Conserved strings in an Ising model with transverse fields on some sites on a strip of four triangles

Each site has a spin ½ with Pauli matrices X, Y, Z, and a string is a product of these. Find the lowest eigenvalue E₀, and the next, of
  (a) H = Z₁Z₂ + Z₁Z₃ + Z₂Z₃ + Z₂Z₄ + Z₃Z₄ + Z₃Z₅ + Z₄Z₅ + Z₄Z₆ + Z₅Z₆ − X₁ − 4X₆
  (b) H = −2Z₁Z₂ − 2Z₁Z₃ − 2Z₂Z₃ − 2Z₂Z₄ − 2Z₃Z₄ − 2Z₃Z₅ − 2Z₄Z₅ − 2Z₄Z₆ − 2Z₅Z₆ − X₆
  (c) H = 2Z₁Z₂ + 2Z₁Z₃ + 3Z₂Z₃ + 3Z₂Z₄ + 2Z₃Z₄ + 3Z₃Z₅ + 3Z₄Z₅ + 2Z₄Z₆ + 2Z₅Z₆ − 3X₃

Lower bounds are rounded down. Percentages come from the rounded numbers as printed.

(a) A sum Σ aP of mutually anticommuting strings squares to Σ a², so it is at least −√(Σ a²). Splitting the terms into such groups,
  −X₁ + Z₁Z₂ ≥ −√(1 + 1) = −√2
  −4X₆ + Z₄Z₆ ≥ −√(16 + 1) = −√17
  Z₁Z₃ + Z₂Z₃ + Z₂Z₄ + Z₃Z₄ + Z₃Z₅ + Z₄Z₅ + Z₅Z₆ ≥ −7 (term by term)
and E₀ ≥ −7 − √2 − √17 ≥ −12.5374.

The independent strings q₁ = Z₂Z₃, q₂ = Z₂Z₄ and q₃ = Z₃Z₅ commute with each other and with every term, so each can be set to ±1. Since Z₁Z₃ = q₁·Z₁Z₂, Z₅Z₆ = q₁q₂q₃·Z₄Z₆, Z₂Z₃ = q₁, Z₂Z₄ = q₂, Z₃Z₄ = q₁q₂, Z₃Z₅ = q₃, Z₄Z₅ = q₁q₂q₃,
  H = q₁ + q₂ + q₁q₂ + q₃ + q₁q₂q₃ + (1 + q₁)Z₁Z₂ − X₁ + (1 + q₁q₂q₃)Z₄Z₆ − 4X₆.
Here Z₁Z₂ and X₁ anticommute, and Z₄Z₆ and X₆ anticommute, while the two groups commute. In a sector both groups and their product are traceless, so each gives a square root with either sign.

Each row is a sector. Its lowest level is the constant, if any, minus the length of each vector of coefficients.
q₁ q₂ q₃ | constant | coefficients of Z₁Z₂, X₁ | coefficients of Z₄Z₆, X₆ | lowest level
+ + + | 5 | (2, −1) | (2, −4) | 5 − 3√5 ≈ −1.708
+ + − | 1 | (2, −1) | (0, −4) | −3 − √5 ≈ −5.236
+ − + | −1 | (2, −1) | (0, −4) | −5 − √5 ≈ −7.236
+ − − | −1 | (2, −1) | (2, −4) | −1 − 3√5 ≈ −7.708
− + + | −1 | (0, −1) | (0, −4) | −6
− + − | −1 | (0, −1) | (2, −4) | −2 − 2√5 ≈ −6.472
− − + | 1 | (0, −1) | (2, −4) | −2√5 ≈ −4.472
− − − | −3 | (0, −1) | (0, −4) | −8

Each choice of the q's and of the roots' signs holds two states. So E₀ = −8, with two states. The next level is −1 − 3√5, and the gap is 7 − 3√5 ≈ 0.2918. The first bound was 57% too low.

(b) Grouping the terms,
  −X₆ − 2Z₄Z₆ ≥ −√(1 + 4) = −√5
  −2Z₁Z₂ − 2Z₁Z₃ − 2Z₂Z₃ − 2Z₂Z₄ − 2Z₃Z₄ − 2Z₃Z₅ − 2Z₄Z₅ − 2Z₅Z₆ ≥ −16 (term by term)
and E₀ ≥ −16 − √5 ≥ −18.2361.

The independent strings q₁ = Z₁Z₂, q₂ = Z₁Z₃, q₃ = Z₂Z₄ and q₄ = Z₃Z₅ commute with each other and with every term, so each can be set to ±1. Since Z₅Z₆ = q₁q₂q₃q₄·Z₄Z₆, Z₁Z₂ = q₁, Z₁Z₃ = q₂, Z₂Z₃ = q₁q₂, Z₂Z₄ = q₃, Z₃Z₄ = q₁q₂q₃, Z₃Z₅ = q₄, Z₄Z₅ = q₁q₂q₃q₄,
  H = −2q₁ − 2q₂ − 2q₁q₂ − 2q₃ − 2q₁q₂q₃ − 2q₄ − 2q₁q₂q₃q₄ + (−2 − 2q₁q₂q₃q₄)Z₄Z₆ − X₆.
Here Z₄Z₆ and X₆ anticommute. In a sector their sum is traceless, and gives a square root with either sign.

q₁ q₂ q₃ q₄ | constant | coefficients of Z₄Z₆, X₆ | lowest level
+ + + + | −14 | (−4, −1) | −14 − √17 ≈ −18.123
+ + + − | −6 | (0, −1) | −7
+ + − + | −2 | (0, −1) | −3
+ + − − | −2 | (−4, −1) | −2 − √17 ≈ −6.123
+ − + + | 2 | (0, −1) | 1
+ − + − | 2 | (−4, −1) | 2 − √17 ≈ −2.123
+ − − + | −2 | (−4, −1) | −2 − √17 ≈ −6.123
+ − − − | 6 | (0, −1) | 5
− + + + | 2 | (0, −1) | 1
− + + − | 2 | (−4, −1) | 2 − √17 ≈ −2.123
− + − + | −2 | (−4, −1) | −2 − √17 ≈ −6.123
− + − − | 6 | (0, −1) | 5
− − + + | −6 | (−4, −1) | −6 − √17 ≈ −10.123
− − + − | 2 | (0, −1) | 1
− − − + | 6 | (0, −1) | 5
− − − − | 6 | (−4, −1) | 6 − √17 ≈ 1.877

Each choice of the q's and of the roots' signs holds two states. So E₀ = −14 − √17 ≈ −18.1231, with two states. The next level is −6 − √17, and the gap is 8. The first bound was 0.62% too low.

(c) Grouping the terms,
  −3X₃ + 3Z₂Z₃ ≥ −√(9 + 9) = −3√2
  2Z₁Z₂ + 2Z₁Z₃ + 3Z₂Z₄ + 2Z₃Z₄ + 3Z₃Z₅ + 3Z₄Z₅ + 2Z₄Z₆ + 2Z₅Z₆ ≥ −19 (term by term)
and E₀ ≥ −19 − 3√2 ≥ −23.2427.

The independent strings q₁ = Z₁Z₂, q₂ = Z₁Z₄, q₃ = Z₁Z₅ and q₄ = Z₄Z₆ commute with each other and with every term, so each can be set to ±1. Since Z₂Z₃ = q₁·Z₁Z₃, Z₃Z₄ = q₂·Z₁Z₃, Z₃Z₅ = q₃·Z₁Z₃, Z₁Z₂ = q₁, Z₂Z₄ = q₁q₂, Z₄Z₅ = q₂q₃, Z₄Z₆ = q₄, Z₅Z₆ = q₂q₃q₄,
  H = 2q₁ + 3q₁q₂ + 3q₂q₃ + 2q₄ + 2q₂q₃q₄ + (2 + 3q₁ + 2q₂ + 3q₃)Z₁Z₃ − 3X₃.
Here Z₁Z₃ and X₃ anticommute. In a sector their sum is traceless, and gives a square root with either sign.

q₁ q₂ q₃ q₄ | constant | coefficients of Z₁Z₃, X₃ | lowest level
+ + + + | 12 | (10, −3) | 12 − √109 ≈ 1.560
+ + + − | 4 | (10, −3) | 4 − √109 ≈ −6.440
+ + − + | 2 | (4, −3) | −3
+ + − − | 2 | (4, −3) | −3
+ − + + | −4 | (6, −3) | −4 − 3√5 ≈ −10.708
+ − + − | −4 | (6, −3) | −4 − 3√5 ≈ −10.708
+ − − + | 6 | (0, −3) | 3
+ − − − | −2 | (0, −3) | −5
− + + + | 2 | (4, −3) | −3
− + + − | −6 | (4, −3) | −11
− + − + | −8 | (−2, −3) | −8 − √13 ≈ −11.606
− + − − | −8 | (−2, −3) | −8 − √13 ≈ −11.606
− − + + | −2 | (0, −3) | −5
− − + − | −2 | (0, −3) | −5
− − − + | 8 | (−6, −3) | 8 − 3√5 ≈ 1.292
− − − − | 0 | (−6, −3) | −3√5 ≈ −6.708

Each choice of the q's and of the roots' signs holds two states. So E₀ = −8 − √13 ≈ −11.6056, with four states. The next level is −11, and the gap is −3 + √13 ≈ 0.6056. The first bound was 100% too low.